A bulk donor with Rashba coupling

In effective atomic units, H = ½p² + 0.2(σ_xp_y − σ_yp_x) − 1/r, with Pauli matrices σ. Enclose E, the second level with J_z = L_z + σ_z/2 = 1/2 and even parity in z, in the 3D continuum.

Bounds are rounded outwards (lower ones down, upper ones up). Gaps and percentages come from the printed numbers.

Without the attraction, H₀ has the lowest band ½p² − √((0.2p_y)² + (0.2p_x)²). Its minimum is at |p| = 0.2, where the energy is E₀ = −0.2²/2 = −0.02.

Giving 0.355p² to the attraction puts its second level in this sector, n = 2, at −0.125/0.71. Then the band of H₀ − 0.355p² starts at −0.2²/0.58 = −2/29. Together, E ≥ −0.2451.

To prove E ≥ ε, show that H − ε has at most one negative eigenvalue. For a share t of the kinetic energy, write H − ε = [t(p² + λ²)/2 − 1/r] + W. The bracket is diagonal in the Sturmians, which are Coulomb functions with the common exponent λ and ⟨1/r⟩ = 1. Its entries are tλn − 1, with n = radial nodes + ℓ + 1, so only the first few are negative. If W ≥ 0, then W ≥ WP(PWP)⁻¹PW for any projector P (Aronszajn), and with P on a few Sturmians that leaves a finite matrix.

Now P takes all Sturmians with n ≤ N. The upper bound is Rayleigh–Ritz's in the same shells, with its own λ, and both are checked in interval arithmetic.
N | functions | λ | t | lower | upper | gap/binding | seconds, given λ
2 | 3 | 0.6 | 0.67 | −0.182 | −0.125 | 0.41 | 0.008
3 | 6 | 0.55 | 0.668 | −0.1616 | −0.1562 | 0.039 | 0.009
5 | 15 | 0.55 | 0.66 | −0.159263 | −0.159228 | 2.5e-4 | 0.008
7 | 28 | 0.55 | 0.66 | −0.15925204 | −0.15925190 | 1.0e-6 | 0.009
The binding energy obeys 0.13925190 ≤ E₀ − E ≤ 0.13925204, and relative gaps use its lower end. The earlier lower bound falls short of the best upper one by 62% (shared kinetic energy).

Keeping only the lowest angular momenta, at N = 5 and the same λ, with t searched afresh:
max ℓ | its weight in ψ at N = 7 (uncertified) | lower | upper
0 | 0.7561 | −0.185 | −0.124
1 | 0.2331 | −0.1609 | −0.1576
2 | 0.0099 | −0.159342 | −0.15909
3 | 8.1e-4 | −0.159263 | −0.159228

The best Ritz function's moments (uncertified) are ⟨1/r⟩ ≈ 0.257, ⟨r⟩ ≈ 5.62, ⟨σ_xp_y − σ_yp_x⟩ ≈ −0.306 and ⟨σ_z⟩ ≈ 0.532.

Other levels, bounded the same way:
sector | level | lower | upper | level − E ≥ | ≤
J_z = 3/2, even in z | 1 | −0.18183 | −0.18182 | −0.02258 | −0.02256
J_z = 5/2, even in z | 1 | −0.11220 | −0.11219 | 0.04705 | 0.04707
J_z = 1/2, odd in z | 1 | −0.15926 | −0.15925 | −0.00001 | 0.00001
J_z = 1/2, even in z | 1 | −0.53859 | −0.53856 | −0.37934 | −0.37930

Varying a factor on the coupling:
factor | E₀ | binding at least | at most
0.3 | −0.0018 | 0.12672 | 0.12673
0.7 | −0.0098 | 0.13308 | 0.13309
1 | −0.02 | 0.13925 | 0.13926
1.4 | −0.0392 | 0.14776 | 0.14778